Extinction rate of a population with one-way infection and erosion

Each site of an infinite chain is empty (0) or holds a particle (1). Strings of adjacent sites change as follows:
1 → 0 at rate 1
10 → 11 at rate 1
10 → 00 and 01 → 00 at rate 0.5 each
Bound the gap α above the empty state: the supremum of the rates at which the mean particle number decays exponentially from every finite start.

Bounds are rounded outwards (lower ones down, upper ones up). The percentage comes from the printed bounds.

Let [w] count the occurrences of a pattern w, with * for any site, and let a prime denote the expected rate of change. Empty sites can be eliminated, as in [10] = [1] − [11]. Then
[1]′ = −[1]

Lower bounds. These equations need not close. It is enough to find a combination F, at least a multiple of the particle number, with F′ ≤ −γF in every finite configuration; then α ≥ γ.
- F = [1] has F′ = −[1]. On the configurations 1, 11, 101, 111, 1001, 1011, 1101, 1111, −F′/F is 1.00, 1.00, 1.00, 1.00, 1.00, 1.00, 1.00, 1.00. In general −F′ − F = 0 ≥ 0, so α ≥ 1.

Upper bounds. Ending the process once its particles span more than 3 sites only speeds the decay. The shapes 1, 11, 101, 111 then have the generator G = [[−3,1,0,0], [3,−4,0,1], [4,0,−6,1], [0,3,1,−5]]. The vector f = (14, 24, 17, 24) has −Gf = (18, 30, 22, 31) ≤ 1.30f, so α ≤ 1.30. Widths 2, 4, 6, 9, 12 with f optimized give 1.70, 1.12, 1.019, 1.0011, 1.00006 (the last in 4 s).

An F with F′ ≥ −γF likewise gives α ≤ γ. Linear programs over the patterns up to each length, verified in integers, give:
length | α ≥ | α ≤ | seconds
1 | 1.00000 | 1.00000 | 0.2
2 | 1.00000 | 1.00000 | 0.2
3 | 1.00000 | 1.00000 | 0.2
4 | 1.00000 | 1.00000 | 0.2
5 | 1.00000 | 1.00000 | 0.2
6 | 1.00000 | 1.00000 | 0.4
8 | 1.00000 | 1.00000 | 6

So α = 1 exactly. Counts of single sites reach 100% of the upper bound.